Bound states of a network with six attractive vertices and three leads

The wires are AB, AF, BC, BL, CD, DE, DF, EG, EH, GI, HJ, HK, KL of length 1. Half-infinite leads start at F, H and L. A continuous ψ has the energy ∫ψ′² + Σαψ(vertex)², with α = −1 at D, H, K and L; α = −1/2 at A and I; α = 0 at B, F and J; α = 1 at E and G; α = 2 at C. Count the levels λ = −κ² below the continuum, and bound them.

Bounds on λ and κ are rounded outwards (lower ones down, upper ones up), and for the supersolution κ coth κℓ is rounded down and κ/sinh κℓ up. Percentages and factors come from the printed bounds, and are rounded up.

For given vertex values, named after the vertices, the least energy is approached with ψ linear on the wires and nearly constant on the leads:

3A²/2 + 3B² + 4C² + 2D² + 4E² + 2F² + 3G² + 2H² + I²/2 + J² + K² + L² − 2AB − 2AF − 2BC − 2BL − 2CD − 2DE − 2DF − 2EG − 2EH − 2GI − 2HJ − 2HK − 2KL
= (1/2)(I − 2G)² + (G − E)² + (J − H)² + (3/2)(A − 2B/3 − 2F/3)² + 4(C − B/4 − D/4)² + 3(E − D/3 − H/3)² + (4/3)(F − B/2 − 3D/4)² + (7/4)(B − 3D/7 − 4L/7)² + (29/84)(D − 28H/29 − 36L/29)² + (10/29)(H − 29K/10 − 6L/5)² − (19/10)(K + 22L/19)² + (37/19)L².

With one negative square, there is exactly one negative level.

Cutting every wire at its midpoint lowers all levels, and forcing ψ = 0 at a vertex's neighbours raises the lowest. Either way, each attractive vertex is left at the centre of a star, whose κ solves one equation.

vertex | cut star | pinned star
A | κ[2 tanh(κ/2)] = 1/2, κ ≤ 0.723 | unbound: Σ1/ℓ = 2 ≥ 1/2
D | κ[3 tanh(κ/2)] = 1, κ ≤ 0.84 | unbound: Σ1/ℓ = 3 ≥ 1
H | κ[1 + 3 tanh(κ/2)] = 1, κ ≤ 0.553 | unbound: Σ1/ℓ = 3 ≥ 1
I | κ[tanh(κ/2)] = 1/2, κ ≤ 1.044 | unbound: Σ1/ℓ = 1 ≥ 1/2
K | κ[2 tanh(κ/2)] = 1, κ ≤ 1.044 | unbound: Σ1/ℓ = 2 ≥ 1
L | κ[1 + 2 tanh(κ/2)] = 1, κ ≤ 0.624 | unbound: Σ1/ℓ = 2 ≥ 1

So λ₁ ≥ −1.09. No pinned star binds, though the network does.

For given vertex values, the least energy plus κ²∫ψ² is a quadratic form. Its matrix Q has the diagonal α + κ×(leads) + Σκ coth κℓ and the off-diagonals −κ/sinh κℓ. At κ = 0.57, (κ coth κℓ, κ/sinh κℓ) is (1.106, 0.948) for ℓ = 1. Rounded down and applied to (15, 17, 7, 11, 10, 9, 6, 28, 10, 24, 51, 37), Q gives

A: 1.712×15 − 0.948×(17 + 9) = 1.032
B: 3.318×17 − 0.948×(15 + 7 + 37) = 0.474
C: 4.212×7 − 0.948×(17 + 11) = 2.94
D: 2.318×11 − 0.948×(7 + 10 + 9) = 0.85
E: 4.318×10 − 0.948×(11 + 6 + 28) = 0.52
F: 2.782×9 − 0.948×(15 + 11) = 0.39
G: 3.212×6 − 0.948×(10 + 10) = 0.312
H: 2.888×28 − 0.948×(10 + 24 + 51) = 0.284
I: 0.606×10 − 0.948×6 = 0.372
J: 1.106×24 − 0.948×28 = 0
K: 1.212×51 − 0.948×(28 + 37) = 0.192
L: 1.782×37 − 0.948×(17 + 51) = 1.47

Such a positive vector with no negative row (a supersolution) makes Q positive semidefinite, so λ₁ ≥ −0.3249. In general Q has one negative pivot for each level below −κ². Take the pivots from A to L.

At κ = 0.556 they are 1.70, 2.77, 3.88, 2.07, 3.87, 1.59, 2.96, 2.60, 0.294, 0.751, 0.688, 0.0061, and at 0.555 the negative one is L's −0.00044, so −0.3092 ≤ λ₁ ≤ −0.3080.

Against that upper bound, κ² of the deepest cut star overstates the binding energy by at most a factor of 3.6, and the supersolution, with κ set just above the numerical ground state's, overstates it by at most 5.5%.

With R the inverse of the zero-energy form's matrix, changing one α by −1/Rᵥᵥ makes that form singular, and a level passes through zero.

vertex | α | Rᵥᵥ | the count becomes
A | −1/2 | 106/37 | 2 for α < −45/53 ≈ −0.849
B | 0 | 32/37 | 2 for α < −37/32 ≈ −1.16
C | 2 | 18/37 | 2 for α < −1/18 ≈ −0.0556
D | −1 | 68/37 | 2 for α < −105/68 ≈ −1.54
E | 1 | 19/37 | 2 for α < −18/19 ≈ −0.947
F | 0 | 89/37 | 2 for α < −37/89 ≈ −0.416
G | 1 | 56/37 | 2 for α < 19/56 ≈ 0.339
H | −1 | 32/37 | 2 for α < −69/32 ≈ −2.16
I | −1/2 | 298/37 | 2 for α < −93/149 ≈ −0.624
J | 0 | 69/37 | 2 for α < −37/69 ≈ −0.536
K | −1 | 6/37 | 2 for α < −43/6 ≈ −7.17
L | −1 | 19/37 | 2 for α < −56/19 ≈ −2.95